Spin conditions in density-matrix bounds: HNAl, (7e, 7o)

The model geometry is Cs, with these bond lengths in Å: Al–N 1.75; N–H 1.02. Angle: H–N–Al 138°. H is the Coulomb Hamiltonian of 7 electrons in the 7 natural orbitals of a ²A′ CASSCF/cc-pVTZ solution, with 7 inner orbitals (6 a′, 1 a″) kept full. This finite model is defined by its integrals in double precision, and its lower bounds say nothing about the continuum.

Orbitals (Cs labels; main atomic weights):
1 (a′): σ(N–H); N 2p 50%, H 1s 37%
2 (a″): π(Al–N); N 2p 82%, Al 3p 16%
3 (a′): mixed; Al 3s 58%, N 2p 26%
4 (a′): mixed; N 2p 54%, Al 3p 26%
5 (a′): in-plane π*(Al–N); Al 3p 75%, N 2p 18%
6 (a″): π*(Al–N); Al 3p 55%, N 2p 17%, non-valence 28%
7 (a′): σ*(N–H); H 1s 58%, N 2p 26%

The determinant Φ with occupations |2221000⟩ and unpaired spins up lies at −296.8937 hartree. E is H's lowest doublet eigenvalue, in millihartree (mEh) from there, and −E will be called the correlation energy. How much does each way of imposing the spin tighten the lower bound, and can the bounds order the doublet and the quartet of this H?

Energy bounds are rounded outwards (lower ones down, upper ones up). The gaps and percentages that follow come from the printed numbers.

⟨H⟩ is linear in the one- and two-electron density matrices (the moments), so its minimum under conditions that every state obeys is a lower bound, here certified in interval arithmetic. The minimizing moments are called the optimum. With annihilators a, occupations n = a†a and their total N, ⟨B†B⟩ ≥ 0 for any linear combination B of monomials aa (D), a†a† (Q) or a†a (G). For aaa (T1) or a†aa (T2), the three-electron terms cancel in ⟨B†B + BB†⟩ ≥ 0. T2′ is ⟨B†B + CC†⟩ ≥ 0, where C is of type a†aa and B adds single annihilators to it.

Full CI (404 ²A′ functions) gives a state Ψ with the leading weights |2221000⟩ 0.897, |2211100⟩ 0.043, |2201200⟩ 0.015, |2021020⟩ 0.010, |0221002⟩ 0.0067, |2112010⟩ 0.0061 and occupations 1.976, 1.955, 1.907, 1.004, 0.089, 0.045, 0.024. Ψ proves E ≤ −100.053 and is numerically exact, so a lower bound's gap to that is its own slack. The lowest quartet (⁴A′, led by |2211100⟩ 0.955, |2011120⟩ 0.014) is at most 69.890 and the lowest sextet (⁶A′, led by |2111110⟩ 0.981, |0111112⟩ 0.0089) is at most 383.6.

With only ⟨X(N − 7)⟩ = 0, for X = 1 or a†a, every spin is admitted. ⟨X(S_z − 1/2)⟩ = 0 admits every S ≥ 1/2. ⟨S²⟩ = 3/4 can also be put on spin-averaged moments. One can also fix ⟨S²⟩ together with any S_z of the doublet. In the top component, S_z = 1/2, which is Ψ's and has 4 ↑ and 3 ↓ electrons, ⟨S₋S₊⟩ = 3/4 − 1/2×3/2 = 0, so ⟨XS₊⟩ = 0 as well.

Lower bounds on E, with gaps over the correlation energy (– was not run):
imposed | moments | DQG | DQG+T1 | DQG+T1+T2′ | seconds | ⟨S²⟩ at DQG
no spin | 365 | −119.10 (19%) | −107.09 (7.0%) | −101.096 (1.0%) | 0.09/0.2/1.5 | 0.59
S², averaged | 365 | −117.64 (18%) | −106.49 (6.4%) | −101.061 (1.0%) | 0.1/0.3/1.6 | 0.75
S_z = 1/2 alone | 923 | −109.81 (9.8%) | −103.33 (3.3%) | – | 0.6/1 | 0.76
S², S_z = 1/2, S₊ | 923 | −109.66 (9.6%) | −103.20 (3.1%) | −100.578 (0.52%) | 0.5/0.9/7.4 | 0.75

The top component closes 45% of the averaged DQG gap.

With S_z = 1/2 alone, the DQG optimum breaks ⟨XS₊⟩ = 0 for X = a†₄↓a₄↑.
term of XS₊ | Ψ | that optimum
a†₁↑a†₄↓a₄↑a₁↓ | 0.000 | 0.000
a†₂↑a†₄↓a₄↑a₂↓ | 0.000 | 0.000
a†₃↑a†₄↓a₄↑a₃↓ | −0.015 | −0.013
n₄↓ − n₄↑n₄↓ | 0.031 | 0.036
a†₄↓a†₅↑a₅↓a₄↑ | −0.015 | −0.016
a†₄↓a†₆↑a₆↓a₄↑ | 0.000 | 0.000
a†₄↓a†₇↑a₇↓a₄↑ | 0.000 | 0.000
sum | 0.001 (0 before rounding) | 0.007

Even in the top component, the DQG optimum violates T1, for example on orbitals 1 [σ(N–H)], 2 [π(Al–N)] and 7 [σ*(N–H)]. For B = a₇↓a₂↓a₁↓ (braces are anticommutators), {B†, B} = n₁↓n₂↓n₇↓ + (1−n₁↓)(1−n₂↓)(1−n₇↓) = 1 − n₁↓ − n₂↓ − n₇↓ + n₁↓n₂↓ + n₁↓n₇↓ + n₂↓n₇↓ has the rounded mean 0.000 in Ψ, but −0.004 in that optimum. Alone, this inequality gives E ≥ −109.56, closing 1.0% of the gap.

There too, the DQG optimum violates T2, for example on orbitals 2 [π(Al–N)], 3, 4 [mixed], 5 [in-plane π*(Al–N)] and 6 [π*(Al–N)]. Take B₁ = a†₂↑a₅↓a₅↑, B₂ = a†₆↑a₅↑a₄↓ and B₃ = a†₂↑a₅↑a₃↓.
rounded mean of | Ψ | DQG
{B₁†, B₁} = (1−n₂↑)n₅↑n₅↓ + n₂↑(1−n₅↑)(1−n₅↓) = n₂↑ − n₂↑n₅↑ − n₂↑n₅↓ + n₅↑n₅↓ | 0.911 | 0.906
{B₂†, B₂} = n₄↓n₅↑(1−n₆↑) + (1−n₄↓)(1−n₅↑)n₆↑ | 0.046 | 0.042
{B₃†, B₃} = (1−n₂↑)n₃↓n₅↑ + n₂↑(1−n₃↓)(1−n₅↑) | 0.013 | 0.005
{B₁†, B₂} = −[n₅↑ + (1−n₅↑)]a†₅↓a†₆↑a₄↓a₂↑ = −a†₅↓a†₆↑a₄↓a₂↑ | 0.003 | 0.009
{B₁†, B₃} = −[(1−n₂↑)n₅↑ − n₂↑(1−n₅↑)]a†₅↓a₃↓ = (n₂↑ − n₅↑)a†₅↓a₃↓ | 0.081 | 0.081
{B₂†, B₃} = [n₅↑ + (1−n₅↑)]a†₂↑a†₄↓a₆↑a₃↓ = a†₂↑a†₄↓a₆↑a₃↓ | −0.011 | −0.014
For B = B₁ − 2B₂ − 7B₃, the last column gives ⟨B†B + BB†⟩ = 0.906 + 4×0.042 + 49×0.005 − 4×0.009 − 14×0.081 − 28×0.014 = −0.243, against 0.278 in Ψ. Alone, this 3×3 block gives E ≥ −109.58, closing 0.8% of the gap.

With averaged moments, the DQG optimum violates T1, for example on orbitals 4 [mixed] and 5 [in-plane π*(Al–N)]. For B = a₅↑a₄↓a₄↑, {B†, B} = n₄↑n₄↓n₅↑ + (1−n₄↑)(1−n₄↓)(1−n₅↑) = 1 − n₄↑ − n₄↓ − n₅↑ + n₄↑n₄↓ + n₄↑n₅↑ + n₄↓n₅↑ has the mean 0.003 in the averaged Ψ, but −0.013 in that optimum.

The quartet is bounded with averaged moments and ⟨S²⟩ = 15/4. With the top component's bounds and the two trial energies, that encloses its height above the doublet.
conditions | quartet ≥ | at least | at most
DQG | 39.6 | 39.6 − (−100.053) = 139.653 | 69.890 − (−109.66) = 179.550
DQG+T1 | 63.99 | 63.99 − (−100.053) = 164.043 | 69.890 − (−103.20) = 173.090
DQG+T1+T2′ | 66.27 | 66.27 − (−100.053) = 166.323 | 69.890 − (−100.578) = 170.468
DQG proves that the doublet is the lower of the two in these orbitals, and the last rung pins the splitting to a width of 4.145, or 2.4% of the trial energies' difference.